The size of the ground state of a hypernuclear Woods–Saxon well, from energies alone

In the continuum in three dimensions, H = −18∇² + V(r), in MeV and fm, with V(r) = −28/(1 + e^((r − 3.75)/0.625)). Without its wavefunction, bound the ground state's kinetic energy ⟨T⟩, ⟨r²⟩, ⟨1/r⟩, the probability P of r < 4, and the polarizability α, defined by the second-order shift −½αF² under a potential Fz. Each gap is relative to the middle of its interval.

Bounds are rounded outwards (lower ones down, upper ones up), and the least transition energy Δ is rounded down. Gaps and other percentages come from the printed numbers.

Validated node counts give −17.051626 < E < −17.051625 for the ground state, and put the lowest p level above −8.451892. So every dipole transition costs at least Δ = 8.59973. The Thomas–Reiche–Kuhn sum Σ(Eₙ − E)|⟨n|z|0⟩|² = 18 then gives ⟨r²⟩ ≤ 54/Δ ≤ 6.2793 and ⟨T⟩ ≥ 3Δ/4 ≥ 6.4497 (Bertlmann–Martin).

For any f, the ground-state energy E(δ) of H + δf is concave in δ, with slope ⟨f⟩ at 0. So ⟨f⟩ lies between (E(δ) − E)/δ and (E − E(−δ))/δ, which need only lower bounds on E(±δ) and the upper bound on E. A numerical wavefunction was used to choose the size of δ, but any δ gives valid bounds.

For f = T, which changes the mass:
δ | E(δ) above | lower | E(−δ) above | upper | gap
0.1 | −16.4186 | 6.33 | −17.7168 | 6.66 | 5.1%
0.02 | −16.922559 | 6.453 | −17.181973 | 6.518 | 1.0%
0.004 | −17.025711 | 6.478 | −17.077592 | 6.492 | 0.22%

For f = r², H − δf is unbounded below, which gives no upper bound:
δ | E(δ) above | lower
0.1 | −16.4390 | 6.12
0.02 | −16.926812 | 6.240
0.004 | −17.026567 | 6.2645

For f = 1/r:
δ | E(δ) above | lower | E(−δ) above | upper | gap
2 | −15.9765 | 0.537 | −18.1586 | 0.554 | 3.1%
0.4 | −16.834118 | 0.5437 | −17.270405 | 0.5470 | 0.61%
0.08 | −17.008024 | 0.54501 | −17.095280 | 0.54569 | 0.12%

For P, f is 1 inside r = 4 and 0 outside:
δ | E(δ) above | lower | E(−δ) above | upper | gap
1 | −16.10366 | 0.9479 | −18.00295 | 0.9514 | 0.37%
0.2 | −16.861752 | 0.94936 | −17.241634 | 0.95005 | 0.073%
0.04 | −17.013641 | 0.94960 | −17.089617 | 0.94980 | 0.021%

From ⟨T⟩ ≤ 6.492, Heisenberg's inequality gives ⟨r²⟩ ≥ 40.5/⟨T⟩ ≥ 6.2384, and its Coulomb version gives ⟨1/r⟩ ≤ √(⟨T⟩/18) ≤ 0.60056. The first is exact for a Gaussian and the second for an exponential. At the uncertified true values, ⟨T⟩ ≈ 6.4851, ⟨r²⟩ ≈ 6.2710 and ⟨1/r⟩ ≈ 0.54535, these two inequalities miss by 0.41% and 10%, while the sum rule misses ⟨r²⟩ by 0.13% and ⟨T⟩ by 0.55%.

Altogether 6.2645 ≤ ⟨r²⟩ ≤ 6.2793. Since α = 2Σ|⟨n|z|0⟩|²/(Eₙ − E), Cauchy–Schwarz with the sum rule gives α ≥ ⟨r²⟩²/81 ≥ 0.4844 (Kirkwood), and replacing each denominator by Δ gives α ≤ 2⟨r²⟩/(3Δ) ≤ 0.4868.

The same steps for other parameters, each with its own small δ:
- V = −28/(1 + e^((r − 2.5)/0.625)) has Δ = 9.713 and 7.284 ≤ ⟨T⟩ ≤ 7.975, so 5.078 ≤ ⟨r²⟩ ≤ 5.56, which miss the uncertified 5.2418 by 3.1% and 6.1%. Concavity gives ⟨r²⟩ ≥ 5.226, so 0.337 ≤ α ≤ 0.382.
- V = −28/(1 + e^((r − 5)/0.625)) has Δ = 6.1275 and 4.595 ≤ ⟨T⟩ ≤ 4.698, so 8.620 ≤ ⟨r²⟩ ≤ 8.813, which miss the uncertified 8.7638 by 1.6% and 0.56%. Concavity gives ⟨r²⟩ ≥ 8.757, so 0.946 ≤ α ≤ 0.959.
- V = −28/(1 + e^((r − 6.25)/0.625)) has Δ = 4.3487 and 3.261 ≤ ⟨T⟩ ≤ 3.411, so 11.87 ≤ ⟨r²⟩ ≤ 12.42, which miss the uncertified 12.281 by 3.3% and 1.1%. Concavity gives ⟨r²⟩ ≥ 12.26, so 1.85 ≤ α ≤ 1.91.